A ground-state bootstrap for a spin-½ chain with XXZ, ZXX, XYY, YYX and Z terms

Each site n ∈ ℤ has a spin ½, with Pauli matrices Xₙ, Yₙ, Zₙ, and

H = Σₙ [XₙXₙ₊₁Zₙ₊₂ + ZₙXₙ₊₁Xₙ₊₂ − 1.5 (XₙYₙ₊₁Yₙ₊₂ + YₙYₙ₊₁Xₙ₊₂) + 0.5 Zₙ].

Without a trial state, bound ⟨XₙZₙ₊₁⟩ and the energy per site, e, in every translation-invariant ground state.

Bounds are rounded outwards (lower ones down, upper ones up). Widths and percentages come from the printed bounds.

A ground state is stationary and no local operator A can lower its energy, so ⟨[H, A]⟩ = 0 and ⟨A†[H, A]⟩ ≥ 0. Here

[H, Xₙ] = 2i(0.5Yₙ + Xₙ₋₂Xₙ₋₁Yₙ + 1.5Xₙ₋₂Yₙ₋₁Zₙ + 1.5Xₙ₋₁ZₙYₙ₊₁ + 1.5Yₙ₋₁ZₙXₙ₊₁ + YₙXₙ₊₁Xₙ₊₂ + 1.5ZₙYₙ₊₁Xₙ₊₂),
[H, Yₙ] = 2i(−0.5Xₙ − Xₙ₋₂Xₙ₋₁Xₙ − 1.5Yₙ₋₂Yₙ₋₁Zₙ + Zₙ₋₂Xₙ₋₁Zₙ + Xₙ₋₁ZₙZₙ₊₁ + Zₙ₋₁ZₙXₙ₊₁ − XₙXₙ₊₁Xₙ₊₂ + ZₙXₙ₊₁Zₙ₊₂ − 1.5ZₙYₙ₊₁Yₙ₊₂),
[H, Zₙ] = 2i(−1.5Xₙ₋₂Yₙ₋₁Xₙ + 1.5Yₙ₋₂Yₙ₋₁Yₙ − Zₙ₋₂Xₙ₋₁Yₙ − 1.5Xₙ₋₁XₙYₙ₊₁ − Xₙ₋₁YₙZₙ₊₁ − 1.5Yₙ₋₁XₙXₙ₊₁ − Zₙ₋₁YₙXₙ₊₁ − 1.5XₙYₙ₊₁Xₙ₊₂ − YₙXₙ₊₁Zₙ₊₂ + 1.5YₙYₙ₊₁Yₙ₊₂).

A semidefinite program over locally translation-invariant density matrices on four spins gives only ⟨XₙZₙ₊₁⟩ ≥ −0.708. Each line adds one equation, or the real part of one inequality, rescaled and with its strings translated to the origin. It was picked for its gain and brevity, from up to 12 violated ones tried at that step. Its value at the previous optimum and the program's new bound follow. Any last steps that gained almost nothing are left out.
- A = X₁X₂ − iX₁Y₂: ⟨4Z₁ + 8X₁X₂ + 2Z₁Z₂ + 12X₁X₂Z₃ − 15X₁Y₂Y₃ − 9Y₁Y₂X₃ + 8Z₁X₂X₃ + 4X₁X₂Z₃Z₄ − 6X₁Y₂Y₃Z₄⟩ ≤ −2 (was 4.24), and now ⟨XₙZₙ₊₁⟩ ≥ −0.698.

Starting afresh from ⟨XₙZₙ₊₁⟩ ≤ 0.708:
- A = X₁Y₂: ⟨X₁X₂ − 3X₁Z₂ − Y₁Y₂ − 2Z₁Z₂ + 2X₁X₃ − 3Z₁X₃ − 2Z₁Z₃ + 2X₁X₂X₃X₄ − 2X₁X₂Y₃Y₄ − 3X₁Y₂Z₃Y₄ − 2X₁Z₂X₃Z₄ + 3X₁Z₂Y₃Y₄⟩ = 0 (was −4.12), and now ⟨XₙZₙ₊₁⟩ ≤ 0.658.
- A = Z₁ − Z₁Z₂: ⟨4X₁X₂ − 8X₁X₂Z₃ + 15X₁Y₂Y₃ + 15Y₁Y₂X₃ − 8Z₁X₂X₃ − 6X₁Y₂Y₃Z₄ − 6Y₁Y₂X₃Z₄ + 4Z₁X₂X₃Z₄⟩ ≥ 0 (was −7.03), and now ⟨XₙZₙ₊₁⟩ ≤ 0.631.
- A = X₁ − X₁X₂: ⟨3Z₁ + 6Y₁Y₂ − 2Z₁X₂ − 4Z₁X₃ + 6X₁X₂Z₃ − 12X₁Y₂Y₃ − 12Y₁Y₂X₃ + 6Z₁X₂X₃ − 4X₁X₂Z₃X₄ + 6X₁Y₂Y₃X₄⟩ ≤ 0 (was 2.06), and now ⟨XₙZₙ₊₁⟩ ≤ 0.622.
- A = Z₁Y₂: ⟨3X₁X₂ − Z₁X₂ + 3X₁X₃ − 3Y₁Y₃ + 3X₁Y₂X₃Y₄ − 3Y₁Y₂Y₃Y₄ + 2Z₁X₂X₃X₄ + 2Z₁X₂Y₃Y₄ − 2Z₁Z₂X₃Z₄ + 3Z₁Z₂Y₃Y₄⟩ = 0 (was −1.54), and now ⟨XₙZₙ₊₁⟩ ≤ 0.614.

Starting afresh from e ≤ 2.676:
- A = 2Z₁ − X₂ − iX₁Y₂: ⟨30X₁ − 3Z₁ − 38X₁X₂Z₃ + 59X₁Y₂Y₃ − 26X₁Z₂X₃ + 45Y₁Y₂X₃ + 12Y₁Z₂Y₃ − 28Z₁X₂X₃ + 16Z₁Z₂Z₃ + 12X₁Y₂Y₄ + 4X₁X₃X₄⟩ ≥ 0 (was −118.86), and now e ≤ 1.405.
- A = Z₁ + iX₁Y₂: ⟨6X₁ + Z₁ + 6X₁X₂Z₃ − 9X₁Y₂Y₃ − 2X₁Z₂X₃ − 6Y₁Y₂X₃ + 4Z₁X₂X₃ + 4Z₁Z₂Z₃ + 3X₁Y₂Y₄⟩ ≤ 0 (was 11.20), and now e ≤ 0.549.
- A = X₁ − 3iY₁X₂: ⟨18X₁ + 19Z₁ + 20X₁X₂Z₃ − 33X₁Y₂Y₃ − 18X₁Z₂X₃ − 87Y₁Y₂X₃ + 74Z₁X₂X₃ + 12X₁X₂X₄⟩ ≤ 0 (was 64.31), and now e ≤ 0.305.

The state may be averaged over complex conjugation and over the Pauli strings that commute with H, which settles many equations. With the remaining ones that fit the window (for single strings A within it), and the inequalities of all A on k adjacent spins, the bounds are as follows. Widths are those of e, relative to the estimate |e| ≈ 2.33809 from the trial state below.

spins | k | equations | ⟨XₙZₙ₊₁⟩ | e | width / |e| | time
3 | 1 | 1 | −0.708 to 0.704 | −3.635 to 0.158 | 162% | 0.06 s
4 | 2 | 5 | −0.678 to 0.567 | −2.663 to −0.116 | 109% | 0.1 s
5 | 3 | 22 | −0.591 to 0.355 | −2.4138 to −0.838 | 67% | 2 s
6 | 3 | 92 | −0.540 to 0.313 | −2.411 to −0.853 | 67% | 26 s

A matrix-product state of bond dimension 32 has ⟨XₙZₙ₊₁⟩ = −0.4748 and proves e ≤ −2.33809. On five spins:

conditions | ⟨XₙZₙ₊₁⟩
equations only | −0.666 to 0.562
equations, k = 1 | −0.658 to 0.556
equations, k = 2 | −0.635 to 0.519
equations, k = 3 | −0.591 to 0.355
e ≤ −2.33809 only | −0.559 to −0.260
equations, k = 3, e ≤ −2.33809 | −0.534 to −0.280

The interval from commutators, of width 0.946, is 3.2 times wider than the one from the trial energy, of width 0.299. On five spins positivity alone gives e ≥ −2.4153, and commutators raise that to −2.4138, closing about 2% of its gap to −2.33809. Without a trial state, the best bounds are −0.540 ≤ ⟨XₙZₙ₊₁⟩ ≤ 0.313 and −2.411 ≤ e ≤ −0.853. They come from the first table's row for six spins. The programs' certificates are not printed.